LiH³⁺ at a bond length of 1 in a trap: a moment bootstrap for the energy, and which identities to add

An electron moves around two fixed nuclei on the z axis: A, of charge 3, at z = −0.5, and B, of charge 1, at z = 0.5. Its distances are a from A, b from B and r from the origin. A harmonic trap of frequency 2.5 is centred on the origin. E is the ground-state energy. In atomic units, without the constant Coulomb energy between A and B,
  H = −∇²/2 + V, with V = −3/a − 1/b + 25r²/8.
A large variational calculation gives E ≈ −4.12767 (computed). The task is to prove a lower bound without a basis set.

Use the prolate spheroidal coordinates λ = a + b and μ = a − b, and let p = λ² − μ², so that λ ≥ 1, −1 ≤ μ ≤ 1 and V = 25(−1 + λ² + μ²)/32 − 8λ/p + 4μ/p. The lowest state is unique and has no nodes, so it is a function of λ and μ. With Δ = ∇²,
  |∇λ|² = 4(λ² − 1)/p, |∇μ|² = 4(1 − μ²)/p, ∇λ·∇μ = 0, Δλ = 8λ/p, Δμ = −8μ/p.

Let ψ be the lowest state, ⟨X⟩ the mean of X with weight |ψ|², and g = ∇ ln ψ. For any function f, ⟨f(H − E)⟩ = 0, which after integrating by parts reads
  ⟨f|g|²/2 + f(V − E) − Δf/4⟩ = 0.
For any vector field Y, integrating by parts gives
  ⟨Y·g + div Y/2⟩ = 0,
where div(h∇v) = ∇h·∇v + hΔv. Here Y and ∇f must stay bounded near the charges, have no jumps, and grow at most like a power, so that no boundary term is left. The bootstrap keeps a few of these identities, forgets that they come from a wave function, and allows any probability distribution of the configuration and of g that satisfies them. The bound is the lowest energy of any allowed distribution. An identity that this distribution already satisfies can't improve it alone. One that it violates may not either, if other distributions tie with it. To prove a bound, add the identities with multipliers, so that f and Y become sums. Completing the square in g gives
  ⟨f(V − E) − Δf/4 + div Y/2 − |Y|²/(2f)⟩ ≤ 0, provided that f ≥ 0.
So if the function in these brackets is nowhere negative with E₀ in place of E, then (E − E₀)⟨f⟩ ≥ 0, and E ≥ E₀. “Proved” means that this was verified rigorously for all configurations by Bernstein subdivision. Proved bounds are rounded down, and the gaps and their percentages come from the bounds and E as printed. Limits are for ε → 0⁺, and a vanishing probability can still add to a mean that is large there. The distributions are rounded, so they meet even the kept identities only to within about 3% of their terms.

Each round scans a list of 29 simple identities for single additions, taking each f with its matching Y. It also looks for groups, by adding all the identities up to some degree and, if they gain, dropping the least useful in turn. It sets aside additions that gain too little, are numerically doubtful, or would bring more than 6 new identities or 17 in all. Of the rest it keeps the one with the largest estimate of ln(old gap/new gap)/(n + 1), even if another has a better bound. Here n is the number of identities added, and the gap is to the computed E. Any other additions shown are picked afterwards, and only if their bounds are worse and don't nearly tie. The tests on the distributions also come afterwards, and play no part in the choice.

Start with (1) and (2):
  (1) f = 1: ⟨|g|²⟩/2 + 25⟨−1 + λ² + μ²⟩/32 − 8⟨λ/p⟩ + 4⟨μ/p⟩ − E = 0.
  (2) Y = ∇λ: ⟨∇λ·g⟩ + 4⟨λ/p⟩ = 0.
With f = 1 and Y = 3∇λ, E ≥ −15.3 is proved, which leaves a gap of 11 to the computed E.
The allowed distribution with the lowest energy is about this one (computed), which no wave function has:
  probability 1 at λ = 1.18, μ = −1 (on the axis, 0.090 from A), with g = −3∇λ

Round 1. Some of the candidate identities, tested on this distribution with E = −15.3:
  (3) Y = ∇μ: ⟨∇μ·g⟩ − 4⟨μ/p⟩ = 0.
    Here the left side is 0 + 10.2 ≈ 10.2.
  (4) Y = μ∇μ: ⟨μ∇μ·g⟩ + 2⟨1/p⟩ − 6⟨μ²/p⟩ = 0.
    Here the left side is 0 + 5.1 − 15.3 ≈ −10.2.
  (5) Y = λ∇λ: ⟨λ∇λ·g⟩ + 6⟨λ²/p⟩ − 2⟨1/p⟩ = 0.
    Here the left side is −14.2 + 21.3 − 5.1 ≈ 2.0.
  (6) f = μ: ⟨μ|g|²⟩/2 + 2⟨μ/p⟩ − 8⟨λμ/p⟩ + 4⟨μ²/p⟩ + 25⟨μ(−1 + λ² + μ²)⟩/32 − E⟨μ⟩ = 0.
    Here the left side is −18.0 − 5.1 + 24.1 + 10.2 − 1.1 − 15.3 ≈ −5.2.
  (7) Y = μ∇λ: ⟨μ∇λ·g⟩ + 4⟨λμ/p⟩ = 0.
    Here the left side is 12.0 − 12.0 ≈ 0.0.
Adding identities to those kept so far would give (computed):
  (3), (4) and (5): E ≥ −4.3
  (6) and (7): E ≥ −12.9
  (3): E ≥ −6.7
Keep (3), (4) and (5). Leaving one of them out would give, for example (computed):
  (3) and (4) alone: E ≥ −4.7
  (3) and (5) alone: E ≥ −6.2
With f = 1 and Y = (1.34 + 0.37λ)∇λ + (1.01 − 0.3μ)∇μ, E ≥ −4.262 is proved, which leaves a gap of 0.13.
The allowed distribution with the lowest energy is about this one (computed), which no wave function has:
  probability 0.58 at λ = 1.58, μ = −0.72 (0.43 from A), with g = −1.92∇λ − 1.23∇μ
  probability 0.25 at λ = 1, μ = −0.72 (between A and B, 0.14 from A), with g = −1.71∇λ − 1.23∇μ
  probability 0.17 at λ = 1.58, μ = 1 (on the axis, 0.29 from B), with g = −1.92∇λ − 0.71∇μ

Round 2. Some of the candidate identities, tested on this distribution with E = −4.262:
  (8) Y = μ³∇λ: ⟨μ³∇λ·g⟩ + 4⟨λμ³/p⟩ = 0.
    Here the left side is −0.048 − 0.749 ≈ −0.797.
  (9) f = μ³: ⟨μ³|g|²⟩/2 − 6⟨μ(1 − μ²)/p⟩ + 6⟨μ³/p⟩ − 8⟨λμ³/p⟩ + 4⟨μ⁴/p⟩ + 25⟨μ³(−1 + λ² + μ²)⟩/32 − E⟨μ³⟩ = 0.
    Here the left side is −0.40 + 1.69 − 1.14 + 1.50 + 1.33 − 0.05 − 0.60 ≈ 2.33.
  (10) f = λμ: ⟨λμ|g|²⟩/2 − 8⟨λ²μ/p⟩ + 4⟨λμ²/p⟩ + 25⟨λμ(−1 + λ² + μ²)⟩/32 − E⟨λμ⟩ = 0.
    Here the left side is −2.73 + 4.94 + 2.76 − 0.59 − 2.43 ≈ 1.95.
  (11) Y = λμ∇λ: ⟨λμ∇λ·g⟩ + 6⟨λ²μ/p⟩ − 2⟨μ/p⟩ = 0.
    Here the left side is 1.77 − 3.70 + 0.94 ≈ −0.99.
  (12) f = λ: ⟨λ|g|²⟩/2 − 2⟨λ/p⟩ − 8⟨λ²/p⟩ + 25⟨λ(−1 + λ² + μ²)⟩/32 + 4⟨λμ/p⟩ − E⟨λ⟩ = 0.
    Here the left side is 8.5 − 2.3 − 12.3 + 2.1 − 2.1 + 6.1 ≈ 0.0.
  (13) Y = μ²∇μ: ⟨μ²∇μ·g⟩ + 4⟨μ/p⟩ − 8⟨μ³/p⟩ = 0.
    Here the left side is −1.00 − 1.89 + 1.52 ≈ −1.37.
Adding identities to those kept so far would give (computed):
  (10) and (11): no gain (meaning under about 1% of what is left to gain)
  (12): no gain
  (8) and (9): E ≥ −4.184
  (13): E ≥ −4.210
Keep (8) and (9). Leaving one of them out would give, for example (computed):
  (8) alone: no gain
  (9) alone: no gain
With f = 1 + 0.095μ³ and Y = (1.337 + 0.36λ + 0.16μ³)∇λ + (1.119 − 0.23μ)∇μ, E ≥ −4.186 is proved, which leaves a gap of 0.058.
The allowed distribution with the lowest energy is about this one (computed), which no wave function has:
  probability 0.519 at λ = 1.64, μ = −0.81 (0.42 from A), with g = −1.94∇λ − 1.37∇μ
  probability 0.24 at λ = 1.43, μ = 0.02 (0.71 from B), with g = −1.85∇λ − 1.11∇μ
  probability 0.2 at λ = 1, μ = −0.77 (between A and B, 0.12 from A), with g = −1.7∇λ − 1.35∇μ
  probability 0.041 at λ = 1.33, μ = 1 (on the axis, 0.17 from B), with g = −1.8∇λ − 0.812∇μ

Round 3. Some of the candidate identities, tested on this distribution with E = −4.186:
  (12) as above.
    Here the left side is 8.6 − 2.3 − 12.1 + 2.0 − 2.6 + 6.1 ≈ −0.3.
  (13) as above.
    Here the left side is −0.96 − 2.12 + 2.45 ≈ −0.63.
  (7) as above.
    Here the left side is 2.40 − 2.57 ≈ −0.17.
  (10) as above.
    Here the left side is −4.93 + 6.68 + 2.55 − 1.25 − 3.27 ≈ −0.22.
  (11) as above.
    Here the left side is 4.03 − 5.01 + 1.06 ≈ 0.08.
Adding identities to those kept so far would give (computed):
  (12): no gain
  (13): E ≥ −4.171
  (7): no gain
  (10) and (11): no gain
Keep (13). With f = 1 + 0.06μ³ and Y = (1.3301 + 0.364λ + 0.1μ³)∇λ + (1.1 − 0.251μ − 0.03μ²)∇μ, E ≥ −4.173 is proved, which leaves a gap of 0.045.
The allowed distribution with the lowest energy is about this one (computed), which no wave function has:
  probability 0.49 at λ = 1.47, μ = −0.24 (0.62 from A), with g = −1.87∇λ − 1.16∇μ
  probability 0.3 at λ = 1.7, μ = −0.93 (0.39 from A), with g = −1.96∇λ − 1.37∇μ
  probability 0.12 at λ = 1, μ = −0.84 (between A and B, 0.080 from A), with g = −1.7∇λ − 1.34∇μ
  probability 0.07 at λ = 1, μ = −0.23 (between A and B, 0.39 from A), with g = −1.69∇λ − 1.16∇μ
  probability 0.02 at λ = 1.37, μ = 1 (on the axis, 0.19 from B), with g = −1.82∇λ − 0.773∇μ

Round 4. Some of the candidate identities, tested on this distribution with E = −4.173:
  (6) as above.
    Here the left side is −2.94 − 1.06 + 5.16 + 1.82 − 0.74 − 2.06 ≈ 0.18.
  (7) as above.
    Here the left side is 2.38 − 2.58 ≈ −0.20.
  (14) f = λ²: ⟨λ²|g|²⟩/2 − 2⟨(λ² − 1)/p⟩ − 4⟨λ²/p⟩ − 8⟨λ³/p⟩ + 25⟨λ²(−1 + λ² + μ²)⟩/32 + 4⟨λ²μ/p⟩ − E⟨λ²⟩ = 0.
    Here the left side is 12.7 − 1.1 − 5.8 − 16.1 + 3.0 − 3.3 + 9.0 ≈ −1.6.
  (15) Y = λ²∇λ: ⟨λ²∇λ·g⟩ + 8⟨λ³/p⟩ − 4⟨λ/p⟩ = 0.
    Here the left side is −11.0 + 16.1 − 4.4 ≈ 0.7.
  (16) Y = λ∇μ: ⟨λ∇μ·g⟩ − 4⟨λμ/p⟩ = 0.
    Here the left side is −2.65 + 2.58 ≈ −0.07.
Adding identities to those kept so far would give (computed):
  (6) and (7): E ≥ −4.166
  (14) and (15): E ≥ −4.156
  (16): E ≥ −4.171
Keep (14) and (15). Leaving one of them out would give, for example (computed):
  (14) alone: no gain
With f = 1 + 0.009λ² + 0.062μ³ and Y = (1.3998 + 0.269λ + 0.06λ² + 0.12μ³)∇λ + (1.111 − 0.257μ − 0.03μ²)∇μ, E ≥ −4.157 is proved, which leaves a gap of 0.029.
The allowed distribution with the lowest energy is left out, because once rounded it would make an addition that gains look useless.

Round 5. Some of the candidate identities:
  (17) Y = μ³∇μ: ⟨μ³∇μ·g⟩ + 6⟨μ²/p⟩ − 10⟨μ⁴/p⟩ = 0.
Adding identities to those kept so far would give (computed):
  (17): E ≥ −4.1406
  (11): E ≥ −4.1535
  (12): E ≥ −4.1534
  (7): E ≥ −4.1547
Keep (17). With f = 1 + 0.00454λ² + 0.01μ³ and Y = (1.3818 + 0.281λ + 0.05λ² + 0.025μ³)∇λ + (1.1176 − 0.232μ − 0.107μ² − 0.075μ³)∇μ, E ≥ −4.1411 is proved, which leaves a gap of 0.013.
The allowed distribution with the lowest energy is about this one (computed), which no wave function has:
  probability 0.617 at λ = 1.51, μ = −0.83 (0.34 from A), with g = −1.9∇λ − 1.27∇μ
  probability 0.28 at λ = 1.03, μ = −0.14 (0.45 from A), with g = −1.72∇λ − 1.14∇μ
  probability 0.051 at λ = 2.02, μ = 1 (on the axis, 0.51 from B), with g = −2.12∇λ − 0.684∇μ
  probability 0.049 at λ = 1.01, μ = −0.88 (0.065 from A), with g = −1.7∇λ − 1.29∇μ
  probability 0.003 at λ = 5, μ = −1 (on the axis, 2.0 from A), with g = −3.64∇λ − 1.19∇μ

Round 6. Some of the candidate identities, tested on this distribution with E = −4.1411:
  (11) as above.
    Here the left side is 4.11 − 5.33 + 1.04 ≈ −0.18.
  (12) as above.
    Here the left side is 8.3 − 2.2 − 11.5 + 2.1 − 2.7 + 5.7 ≈ −0.3.
  (6) as above.
    Here the left side is −3.18 − 1.04 + 5.35 + 1.77 − 0.71 − 2.26 ≈ −0.07.
  (7) as above.
    Here the left side is 2.78 − 2.68 ≈ 0.10.
  (18) Y = λ²∇μ: ⟨λ²∇μ·g⟩ − 4⟨λ²μ/p⟩ = 0.
    Here the left side is −2.91 + 3.55 ≈ 0.64.
  (16) as above.
    Here the left side is −2.40 + 2.68 ≈ 0.28.
Adding identities to those kept so far would give (computed):
  (11): E ≥ −4.1401
  (12): E ≥ −4.1371
  (6) and (7): E ≥ −4.1382
  (18): E ≥ −4.1367
  (16): E ≥ −4.1373
Keep (18). With f = 1 + 0.006λ² − 0.0014μ³ and Y = (1.3796 + 0.2756λ + 0.057λ² − 0.005μ³)∇λ + (1.111 − 0.22μ + 0.009λ² − 0.116μ² − 0.09μ³)∇μ, E ≥ −4.137 is proved, which leaves a gap of 0.0093.
One more round was tried, but did not end in a better proved bound.

With 12 identities, the gap is 0.084% of the first one.